Weighted clusters for a compass-type model on the rhombohedral lattice, K = (−1, −1)

Spins 1/2 with Pauli matrices σ = (X, Y, Z) sit on the infinite rhombohedral lattice (triangular layers in ABC stacking). Its 3D cell has two sites (A1, A2), and A1(1,0,0) is A1 shifted by (1,0,0) cells. Each cell's twelve bonds form two symmetry classes:
class 1, K₁ = −1: x-bonds A1–A1(1,0,0), A1–A1(0,1,0), A1–A1(1,−1,0), A2–A2(1,0,0), A2–A2(0,1,0), A2–A2(1,−1,0) (in a layer, making sheets)
class 2, K₂ = −1: y-bonds A1–A2(0,0,−1), A1–A2(−1,0,−1), A1–A2(−1,1,−1); z-bonds A1–A2, A1–A2(0,1,0), A1–A2(−1,1,0) (between layers, making a connected net)
H = Σ K σᵞᵢσᵞⱼ counts each bond once. Here γ is the bond's own axis. Bound the ground-state energy per site, e.

Bounds are rounded outwards (lower ones down, upper ones up), and a tiny safety margin can shift even round values. Gaps and percentages come from the printed numbers.

Let k₁, k₂ be the means of ⟨σᵞσᵞ⟩ over each class. Then e = −3k₁ − 3k₂. A symmetry that permutes the bonds' axes permutes X, Y and Z with them, by a rotation that includes time reversal if the permutation is odd. A site's half of its bonds splits by axis into anticommuting sums, with norms (3, 1.5, 1.5) at A1. Their squares add, so e ≥ −√(3² + 1.5² + 1.5²) ≥ −3.6743.

Any state bounds e from above. These repeat a unit along the given cell vectors, perhaps with commuting or disjoint gates on top, so that interval arithmetic can evaluate them on the infinite lattice.
optimized unit | repeated by | e ≤
two unentangled spins | (1,0,0) (0,1,0) (0,0,1) | −3 + 10⁻⁶
two spins with 12 commuting gates exp(−iθSᶻSᶻ), one a bond, in local axes | (1,0,0) (0,1,0) (0,0,1) | −3.1230
one 16-site cluster | (2,−2,0) (1,2,1) (1,0,−1) | −3.0729
one 16-site cluster joined by four 4-site gates | (2,−2,0) (1,2,1) (1,0,−1) | −3.0967

For Anderson's cluster bound, spread one cell's total couplings, −6 for k₁ and −6 for k₂, over the matching terms in a cluster, to make an operator W. Averaged over its symmetry copies, ⟨W⟩ = 2e in the ground state, so e ≥ λ/2 for its lowest eigenvalue λ. The weights can be tuned, and other terms added with weights that cancel over equivalent places, since neither changes that average. These are six of 50 clusters tried with tuned weights, each the best trade-off of bound and simplicity in its size range, except III, picked as a weaker contrast:
I, a class-1 bond with three of its 18 neighbours: A1, A1(1,0,0), A1(−1,0,0), A2(0,1,0), A2(0,0,−1)
II, a tetrahedron with three of its 24 neighbours: A1, A1(1,0,0), A1(0,1,0), A2(0,1,0), A2(0,0,−1), A2(0,1,−1), A2(−1,1,−1)
III, A1 with six of its twelve neighbours: A1, A2, A2(0,1,0), A2(0,0,−1), A2(−1,1,0), A2(−1,0,−1), A2(−1,1,−1)
IV, a triangle with six of its 22 neighbours: A1, A1(1,0,0), A2(0,0,−1), A1(1,−1,0), A1(0,1,0), A2(0,1,0), A2(0,1,−1), A2(−1,1,−1), A1(0,0,−1)
V, A1 with ten of its twelve neighbours: A1, A1(0,−1,0), A1(−1,1,0), A1(0,1,0), A1(1,−1,0), A2, A2(−1,1,−1), A2(−1,1,0), A2(−1,0,−1), A2(0,1,0), A2(0,0,−1)
VI, A1 with its twelve neighbours: A1, A1(1,0,0), A1(−1,0,0), A1(0,1,0), A1(0,−1,0), A1(1,−1,0), A1(−1,1,0), A2, A2(0,1,0), A2(0,0,−1), A2(−1,1,0), A2(−1,0,−1), A2(−1,1,−1)

The table has certified lower bounds on e, with the number of free weights in brackets. The gap is from a row's best bound to the best trial state's energy, relative to that energy's magnitude, 3.1230.
cluster | sites | bonds by class | equal weights | tuned weights | added pair terms | added four-site terms | gap | seconds
I | 5 | 2+4 | −3.5642 | −3.4880 (2) | −3.4880 (5) | −3.4880 (7) | 12% | 0.1
II | 7 | 6+9 | −3.3716 | −3.3318 (2) | −3.3007 (8) | −3.3007 (38) | 5.7% | 0.4
III | 7 | 6+6 | −3.7842 | none free | −3.6002 (1) | none free | 15% | 0.3
IV | 9 | 8+13 | −3.3123 | −3.2687 (11) | −3.2343 (52) | not run | 3.6% | 4
V | 11 | 12+14 | −3.2893 | −3.2120 (6) | −3.1561 (30) | not run | 1.1% | 10
VI | 13 | 18+18 | −3.2731 | −3.1933 (3) | −3.1507 (9) | not run | 0.89% | 49
On VI, tuned weights close 53% of the gap from −3.2731 and added pair terms 28%. The 5 sites of I beat the 7 of III by 0.1122.

Number the sites of V from 1 to 11. Each row's terms share its weight evenly.
for | terms | equal weight | mean in a ground state of that W | tuned weight
k₁ | 1–2, 1–3, 1–4, 1–5 | −2 | 0.874 | −6.3
k₁ | 2–5, 3–4 | −1 | 0.897 | 2.1
k₁ | 6–8, 6–10, 7–9, 7–11 | −2 | 0.894 | −1.4
k₁ | 8–10, 9–11 | −1 | 0.918 | −0.4
k₂ | 1–6, 1–7 | −6/7 | 0.166 | −1.6
k₂ | 1–8, 1–9, 1–10, 1–11 | −12/7 | 0.172 | −3.2
k₂ | 2–6, 3–7, 4–7, 5–6 | −12/7 | 0.235 | −0.6
k₂ | 2–9, 3–8, 4–10, 5–11 | −12/7 | 0.228 | −0.6
Equal weights let k₂ be 0.166 on 1–6 but 0.235 on the equivalent 2–6. Tuning gives these two terms the weights −0.80 and −0.15, and both means become 0.186 in a mixture of the tuned W's lowest states. With these rounded weights, interval Cholesky factorization proves W ≥ −6.4246, so e ≥ −3.2123. The table's −3.2120 comes from a separate certificate, with the weights tuned to seven decimals.

That optimum still tells apart operators that the lattice makes equivalent. Added terms equalize the set below, the best of up to four tried, using seven of the 24 further free weights.
added terms | mean beforehand | weight
Y₁Y₅, Y₁Y₂, Z₁Z₄, Z₁Z₃ | 0.040 | −0.408
Y₁Y₄, Y₁Y₃, Z₁Z₅, Z₁Z₂ | 0.046 | −0.402
Y₂Y₅, Z₃Z₄ | 0.042 | 0.072
Y₃Y₄, Z₂Z₅ | 0.059 | 0.079
Y₆Y₁₀, Y₆Y₈, Z₇Z₁₁, Z₇Z₉ | −0.186 | 0.022
Y₇Y₁₁, Y₇Y₉, Z₆Z₁₀, Z₆Z₈ | 0.283 | 0.419
Y₈Y₁₀, Z₉Z₁₁ | −0.150 | 0.01
Y₉Y₁₁, Z₈Z₁₀ | 0.252 | 0.208
The eight earlier weights are now −8.846, 2.864, −0.014, −0.004, −1.835, −3.714, −0.233, −0.218. With this rounding, W ≥ −6.3124, so e ≥ −3.1562, a gain of 0.0561. The table's −3.1561 comes from a separate certificate, with all 30 free weights tuned to seven decimals.

The best lower bound is the table's entry for VI with added pair terms, whose certificate isn't printed. So −3.1507 ≤ e ≤ −3.1230, which is 0.1230 to 0.1507 below the unentangled state's −3. Diagonalizing 14 sites with periods (2,0,1) (1,−2,−1) (0,1,−1) gives an uncertified −3.1301.
uncertified mean | optimum of cluster VI | best trial state | difference × coefficient in e
k₁ | 0.9411 | 0.9603 | −0.0576
k₂ | 0.1092 | 0.0807 | 0.0855
The last column adds up to 0.0279, which differs from cluster VI's gap of 0.0277 owing to rounding.

Retuning cluster V, without added terms, at other values of K₂ gives these bounds, beside its uncertified means:
K₂ | e ≥ | k₁ | k₂
−1.75 | −4.0712 | 0.32 | 0.59
−1.5 | −3.6718 | 0.54 | 0.46
−1.25 | −3.3917 | 0.76 | 0.30
−0.75 | −3.1028 | 0.95 | 0.11
−0.5 | −3.0401 | 0.98 | 0.06
0 | −3.0001 | 1.00 | 0.00
Used as a trial state at another K₂, the original ground state has energy e + (3k₂)(K₂ + 1), which can't be below that row's bound. Since e ≤ −3.1230, K₂ = −0.5 gives k₂ ≥ (−3.0401 + 3.1230)/1.5 ≥ 0.055 and K₂ = −1.25 gives k₂ ≤ (−3.3917 + 3.1230)/(−0.75) ≤ 0.359.